Forces and potentials from energy bounds for ¹A₁g, ³T₁u and ¹T₁u in two electrons on six charges 3/4 (regular octahedron, R = 2.5 bohr)

Two electrons move in the continuum around fixed point charges: X(1) and X(2) are the poles of a regular octahedron with every edge R, and X(3), X(4), X(5) and X(6) go round its equator, where R = 2.5. In atomic units Ĥ = h₁ + h₂ + 1/r₁₂, with h = −∇²/2 − (3/4)/r_X(1) − (3/4)/r_X(2) − (3/4)/r_X(3) − (3/4)/r_X(4) − (3/4)/r_X(5) − (3/4)/r_X(6). Energies omit the Coulomb energy among the centres, 12·(9/16)/2.5 + 3·(9/16)/3.536 ≈ 3.177. The point group is Oh, with X(1) at (0, 1.77, 0) and the others placed by symmetry. In each of the sectors ¹A₁g (totally symmetric), ³T₁u (transforming like z) and ¹T₁u, the levels are E₀ ≤ E₁ ≤ …, with each multiplet counted once. What does an enclosure of E₀ prove about the exact state?

Bounds are rounded outwards (lower ones and ρ down, upper ones up), and the factor 2λ + 2c − s is rounded up. Relative widths come from the printed numbers.

Certified lower bounds on the levels of h include −2.0060 (1a₁g), −1.5215 (1t₁u), −1.1381 (1eg), −1.0265 (2a₁g) and −0.7815 (2t₁u). Their sums bound the levels of Ĥ, as the repulsion is positive. Bazley's projection, 1/r₁₂ ≥ (Q r₁₂ Q)⁻¹ with Q spanned by the pairs of 33 orbitals, restores part of it:

sector | some low configurations without repulsion | Bazley's E₀ ≥ | Bazley's E₁ ≥
¹A₁g | (1a₁g)² −4.0120, (1t₁u)² −3.0430, 1a₁g 2a₁g −3.0325 | −3.5287 | −2.6950
³T₁u | 1a₁g 1t₁u −3.5275, 1a₁g 2t₁u −2.7875, 1t₁u 1eg −2.6596 | −3.1734 | −2.5485
¹T₁u | 1a₁g 1t₁u −3.5275, 1a₁g 2t₁u −2.7875, 1t₁u 1eg −2.6596 | −3.0469 | −2.5395

A normalized ψ of K correlated Gaussians has λ = ⟨Ĥ⟩ and r = (Ĥ − λ)ψ. Even with half its kinetic energy, h is certified to stay above −2.3. So with T the electrons' kinetic energy and any s > 0, Ĥ + c ≥ (T + s)/2 for c = 4.6 + s/2. Given ρ ≤ E₁ and μ ≥ ⟨r|(Ĥ + c)⁻¹|r⟩, the weighted Temple inequality bounds λ − E₀ by ε = μ(ρ + c)/(ρ − λ). Where Bazley's bound on E₀ is closer, ε is the distance to that. The part χ of ψ orthogonal to the exact state lies above ρ and has ⟨χ|Ĥ − E₀|χ⟩ ≤ ε, so ‖χ‖² ≤ b = ε/(ρ − λ) and ⟨χ|T|χ⟩ ≤ τ = 2ε + (2λ + 2c − s)b. By hydrogen's inequality ⟨χ|1/r|χ⟩ ≤ ‖χ‖‖∇χ‖, its 1/r₁₂ is at most √(bτ), and its Σ1/r over both electrons twice that. For an operator A ≥ 0, √⟨A⟩ obeys the triangle inequality, so the exact mean lies between the two values (√⟨ψ|A|ψ⟩ ± √⟨χ|A|χ⟩)², once the larger is divided by 1 − b. Each step is rounded outwards, with μ covering the rounding of λ, and each ± has one more unit in its last digit for the rounding of the root before it. Each Σ1/r is averaged over equivalent centres.

¹A₁g has ρ = −2.695, s = 1 and c = 5.1. Some smaller bases give:

K | λ | μ | ε | b | τ | √(T in ψ) ± √τ | exact T
8 | −3.51568 | 0.00126 | 0.00370 | 0.00451 | 0.0172 | 0.866 ± 0.133 | [0.53, 1.01]
16 | −3.516111 | 0.000154 | 0.000452 | 0.000551 | 0.00210 | 0.8668 ± 0.0460 | [0.67, 0.84]
32 | −3.5161626 | 1.63×10⁻⁵ | 0.0000478 | 5.83×10⁻⁵ | 0.000223 | 0.8668 ± 0.0151 | [0.725, 0.778]

At K = 64 (120 s), λ = −3.51616809 and μ = 1.33×10⁻⁶. Rounding up, ε = 0.00000390, b = 0.00000390/0.82116809 = 4.75×10⁻⁶, τ = 2·0.00000390 + 2.17·4.75×10⁻⁶ = 1.82×10⁻⁵ and √(bτ) = 9.30×10⁻⁶.

A | mean in ψ | its root ± √(bound in χ) | exact mean | relative width
T | 0.751386 | 0.86683 ± 0.00428 | [0.743, 0.759] | 2.1%
1/r₁₂ | 0.444388 | 0.66662 ± 0.00306 | [0.4403, 0.4485] | 1.8%
Σ1/r_X(1) | 1.047098 | 1.02328 ± 0.00433 | [1.038, 1.056] | 1.7%

³T₁u has ρ = −2.549, s = 1 and c = 5.1. Some smaller bases give:

K | λ | μ | ε | b | τ | √(T in ψ) ± √τ | exact T
8 | −3.1653 | 0.00435 | 0.0081 | 0.0132 | 0.0541 | 1.004 ± 0.234 | [0.59, 1.56]
16 | −3.16701 | 0.000840 | 0.00347 | 0.00562 | 0.0231 | 1.006 ± 0.153 | [0.72, 1.36]
32 | −3.167317 | 0.000120 | 0.000496 | 0.000803 | 0.00330 | 1.0059 ± 0.0576 | [0.89, 1.14]

At K = 64 (39 s), λ = −3.1673587 and μ = 1.37×10⁻⁵. Rounding up, ε = 0.0000566, b = 0.0000566/0.6183587 = 9.16×10⁻⁵, τ = 2·0.0000566 + 2.87·9.16×10⁻⁵ = 0.000377 and √(bτ) = 0.000186.

A | mean in ψ | its root ± √(bound in χ) | exact mean | relative width
T | 1.01179 | 1.0059 ± 0.0196 | [0.972, 1.052] | 7.9%
1/r₁₂ | 0.34398 | 0.5865 ± 0.0138 | [0.327, 0.361] | 9.9%
Σ1/r_X(1) | 1.00514 | 1.0026 ± 0.0194 | [0.966, 1.045] | 7.9%

¹T₁u has ρ = −2.54, s = 1 and c = 5.1. Some smaller bases give:

K | λ | μ | ε | b | τ | √(T in ψ) ± √τ | exact T
8 | −3.0223 | 0.00668 | 0.0246 | 0.0511 | 0.211 | 0.985 ± 0.461 | [0.2, 2.3]
16 | −3.02501 | 0.00133 | 0.00703 | 0.0145 | 0.0598 | 0.986 ± 0.246 | [0.54, 1.55]
32 | −3.02547 | 0.000227 | 0.00120 | 0.00248 | 0.0103 | 0.986 ± 0.103 | [0.77, 1.19]

At K = 64 (40 s), λ = −3.025551 and μ = 2.56×10⁻⁵. Rounding up, ε = 0.000135, b = 0.000135/0.485551 = 0.000279, τ = 2·0.000135 + 3.15·0.000279 = 0.00115 and √(bτ) = 0.000567.

A | mean in ψ | its root ± √(bound in χ) | exact mean | relative width
T | 0.97171 | 0.9858 ± 0.0341 | [0.90, 1.05] | 15%
1/r₁₂ | 0.44095 | 0.6640 ± 0.0240 | [0.409, 0.474] | 15%
Σ1/r_X(1) | 0.98627 | 0.9931 ± 0.0338 | [0.92, 1.06] | 14%

The total energy E is E₀ ∈ [λ − ε, λ] plus the centres' own [3.1772, 3.1773]. The virial theorem gives the force on a uniform stretch, −R dE/dR = E + ⟨T⟩:

state | E | E + ⟨T⟩ | dE/dR | the frame tends to
¹A₁g | [−0.3390, −0.3388] | [0.4040, 0.4202] | [−0.1681, −0.1616] | expand
³T₁u | [0.0097, 0.0100] | [0.9817, 1.0620] | [−0.425, −0.392] | expand
¹T₁u | [0.1515, 0.1518] | [1.0515, 1.2018] | [−0.481, −0.420] | expand

The exact means are ordered (with overlapping ones in braces) as follows.
T: ¹A₁g < {¹T₁u, ³T₁u}
1/r₁₂: ³T₁u < {¹T₁u, ¹A₁g}
Σ1/r_X(1): {¹T₁u, ³T₁u, ¹A₁g}